Can H₈⁷⁺ as a piece of the diamond lattice hold together at any size?

Nuclei 1–8, each of charge 1, are fixed at (0,0,3), (0,2,1), (1,1,2), (1,3,0), (2,0,1), (2,2,3), (3,1,0) and (3,3,2), in units of a/√3. An electron in ℝ³, at distances r₁, …, r₈ from them, has H = −½Δ − 1/r₁ − … − 1/r₈ in atomic units. Does its ground energy E(a), plus the nuclear repulsion, ever fall below hydrogen's −0.5? If the charges are multiplied by t, below which t* does some size fall under the scaled atom's −0.5t²?

Bounds are rounded outwards (lower ones down, upper ones up), with coefficients of −1/a² rounded up and sizes after "up to" rounded down. The gap comes from the printed bounds.

The point group C₃v makes the sites within {2,5,6} and {4,7,8} equivalent. The repulsion is u/a with u = 7/1 + 12/1.63 + 6/1.91 + 3/2.52, which with exact distances is between 18.6 and 18.7. So H₈⁷⁺ can be bound only where B = a(−0.5 − E) exceeds u.

Large a. For any vector field F, ‖∇ψ + Fψ‖² ≥ 0 shows that E is above the least value of W = potential + ½div F − ½F². Take F radial, of size Z(1 − r²/(0.5a)²), within 0.5a of each nucleus Z, and zero elsewhere. There the other charges Z′, at distances xa, attract by at most Φ/a + Gr/a², with Φ = Σ Z′/x and G = Σ Z′/(x(x − 0.5)). So W ≥ −Z²/2 − Φ/a − Gr/a² + (Z²r²/2 − 2Zr)/(0.5a)². Minimizing over r leaves −Z²/2 − Φ/a − (2 + 0.25G/Z)²/(0.5a²). Outside, W is harmonic, and it jumps up on leaving a sphere, so it is no lower. With exact distances and Φ and G rounded up, E is above the least of these:
site 1: Φ = 1/1 + 3/1.63 + 3/2.52 ≈ 4.03 and G = 1/(1×0.5) + 3/(1.63×1.13) + 3/(2.52×2.02) ≈ 4.22, giving −0.5 − 4.03/a − 18.7/a²;
site 2: Φ = 2/1 + 3/1.63 + 2/1.91 ≈ 4.89 and G = 2/(1×0.5) + 3/(1.63×1.13) + 2/(1.91×1.41) ≈ 6.36, giving −0.5 − 4.89/a − 25.8/a²;
site 3: Φ = 4/1 + 3/1.63 ≈ 5.84 and G = 4/(1×0.5) + 3/(1.63×1.13) ≈ 9.63, giving −0.5 − 5.84/a − 38.9/a²;
site 4: Φ = 1/1 + 3/1.63 + 2/1.91 + 1/2.52 ≈ 4.28 and G = 1/(1×0.5) + 3/(1.63×1.13) + 2/(1.91×1.41) + 1/(2.52×2.02) ≈ 4.56, giving −0.5 − 4.28/a − 19.8/a².

Small a. E rises with a (Lieb–Simon) from the united atom's −32, so B ≤ u up to a = 18.6/31.5 ≥ 0.59. Birman–Schwinger floors carry that on. They keep 2 shells of Sturmians a site, and overstate the attraction by giving all later shells the next one's strength, 1/3:
E(0.59) ≥ −9.26 covers a ≤ 18.6/8.76, so up to 2.1.
E(2.1) ≥ −5.6 covers a ≤ 18.6/5.1, so up to 3.6.
From 3.6 on, the large-a formula gives B ≤ 16.7 ≤ 18.6. So no size of this H₈⁷⁺ is bound. With 1 shell the steps only get to 1.9. It takes 2 steps with 2 shells (30 ms) and 2 steps with 3 shells (40 ms).

Charges times t, at size a/t, have t² times the energy and t³ times the repulsion, so t* = sup B/u. (Below it the cluster beats one atom and bare nuclei, though it may still break up in other ways.) The floors below use 12 shells, or where starred Neumann bracketing with a sphere around each nucleus. Between rows E rises, and a²E lies above its chord, being a minimum of functions linear in a. That gives a ceiling on B throughout the stretch from the row before. The last column, from Gaussians, is uncertified.
a | E ≥ | B ≤ | B ≤, throughout | B ≈
0.5 | −10.09 | 4.80 | 5.05 | 4.79
1 | −6.034 | 5.54 | 5.54 | 5.53
1.5 | −4.367 | 5.81 | 5.81 | 5.80
2 | −3.453 | 5.91 | 5.91 | 5.90
2.5 | −2.878 | 5.95 | 5.95 | 5.93
3 | −2.484 | 5.96 | 5.97 | 5.93
4 | −1.988 | 5.96 | 5.99 | 5.90
5 | −1.699 | 6.00 | 6.01 | 5.87
6 | −1.518 | 6.11 | 6.11 | 5.85
8 | −1.323 | 6.59 | 6.59 | 5.84
10 | −1.241 | 7.41 | 7.41 | 5.84
12 | −1.204 | 8.45 | 8.45 | 5.84
15 | −1.041* | 8.12 | 8.45 | 5.84
Beyond 15, the large-a formula gives B ≤ 8.44. At a = 2.5 a Sturmian trial function has E ≤ −2.866, so B reaches 5.91. The ceiling 8.45 comes from 12 ≤ a ≤ 15, where B is really about 5.84, so most of the slack there is in the floors. So 5.91/18.7 ≤ t* ≤ 8.45/18.6, or t* is in [0.316, 0.455], a gap of 44% of the lower end.